The low levels of LiH₈¹⁰⁺ as a centred tetrahedron with a larger concentric inverted tetrahedron

Nucleus 1 (charge 3) is at the origin; nuclei 2–5 (charge 1) are 1.6 from the origin along (1,1,1), (1,−1,−1), (−1,1,−1) and (−1,−1,1); nuclei 6–9 (charge 1) are 2.4 from the origin along (−1,−1,−1), (−1,1,1), (1,−1,1) and (1,1,−1). They are held fixed. An electron in ℝ³, at distances r₁, …, r₉ from them, has H = −½Δ − 3/r₁ − 1/r₂ − … − 1/r₉ in atomic units. Which levels lie below −3.38, and in what order?

Bounds are rounded outwards (lower ones down, upper ones up). Gaps come from the printed bounds, as does the estimate's percentage error, which is rounded down.

The point group Td makes the sites within {2–5} and {6–9} equivalent. Its 5 symmetry sectors are named here by a function that belongs to each, about the centroid, (s) being the invariant one; (x²−y²) is 2-fold, and (x,y,z) and (z(x²−y²)) are 3-fold. The second level of (s) is called 2(s). One s orbital on each of the 9 sites spans 3×(s) and 2×(x,y,z), and the 27 p orbitals span 2×(s), 5×(x,y,z), 2×(x²−y²) and 2×(z(x²−y²)).

Charge 3 alone has shells at −9/2, −9/8 and −1/2, and the others add −4.17 at its site. First-order perturbation theory within each shell is uncertified, and its states needn't resemble the true ones. Matched to each sector's levels by rank, it puts 1(s) near −8.666, 1(x,y,z) near −4.940, 2(s) near −4.712, 2(x,y,z) near −3.079, 1(x²−y²) near −2.943, 3(x,y,z) near −2.631 and 3(s) near −2.501.

By Birman–Schwinger, the levels below −(2.6)²/2 are as many as the eigenvalues above 2.6 of Σ ZᵢPᵢₙ/n, where Zᵢ is site i's charge and Pᵢₙ projects on its shell n of Sturmians (hydrogen orbitals with exponent 2.6) in the inner product of −½Δ + 3.38. Past shell N, replacing 1/n by 0 can only lower that count, and by 1/(N+1) only raise it. The larger count is finite once 11/(N+1) < 2.6, from N = 4 on. Interval arithmetic gives these numbers of levels in each sector, and of states in all:
N | (s) | (x,y,z) | (x²−y²) | others | states | time
2 | ≥1 | ≥0 | ≥0 | ≥0 | ≥1 | 20 ms
3 | ≥1 | ≥0 | ≥0 | ≥0 | ≥1 | 20 ms
4 | 2–5 | 1–5 | 0–1 | 0–1 | 5–25 | 60 ms
6 | 2–4 | 2–3 | 0–1 | 0 | 8–15 | 90 ms
8 | 2–3 | 2–3 | 1 | 0 | 10–14 | 0.2 s
12 | 3 | 3 | 1 | 0 | 14 | 1.7 s
So exactly 14 states, not counting spin, lie below −3.38.

Moving the exponent from 2.6 until a count changes encloses each level E.
level | N=4 (0.3 s) | N=8 (0.5 s) | N=13 (5.0 s) | functions | last gap/(−E)
1(s) | [−10.8, −6.4] | [−8.95, −8.28] | [−8.74, −8.56] | 431 | 2%
2(s) | [−5.95, −3.41] | [−5.16, −4.82] | [−5.049, −4.966] | 431 | 2%
3(s) | [−4.66, −1.83] | [−3.64, −3.37] | [−3.570, −3.532] | 431 | 1%
1(x,y,z) | [−5.62, −3.80] | [−5.173, −5.112] | [−5.1605, −5.1520] | 1034 | 0.2%
2(x,y,z) | [−4.81, −2.65] | [−4.120, −4.035] | [−4.102, −4.090] | 1034 | 0.3%
3(x,y,z) | [−4.60, −1.93] | [−3.56, −3.37] | [−3.521, −3.502] | 1034 | 0.5%
1(x²−y²) | [−4.17, −2.37] | [−3.729, −3.684] | [−3.7248, −3.7233] | 607 | 0.04%
Of 15 pairs of levels in different sectors, these columns order 4, 13 and 15. N = 13 proves 1(s) < 1(x,y,z) < 2(s) < 2(x,y,z) < 1(x²−y²) < 3(s) < 3(x,y,z).

The first excitation, to 1(x,y,z), costs between 3.39 and 3.59. The first-order estimate wrongly puts 3(x,y,z) below 3(s). The estimate −2.501 for 3(s) is at least 29% too high.

With all lengths times 0.5, N = 13 gives 1(s) in [−12.754, −12.711], 1(x,y,z) in [−7.9944, −7.9898], 2(s) in [−7.041, −6.998], 2(x,y,z) in [−5.7244, −5.7169], 1(x²−y²) in [−5.17746, −5.17672], 3(s) in [−4.111, −4.076] and 3(x,y,z) in [−4.4608, −4.4574]. So on the way 3(s) crosses 3(x,y,z).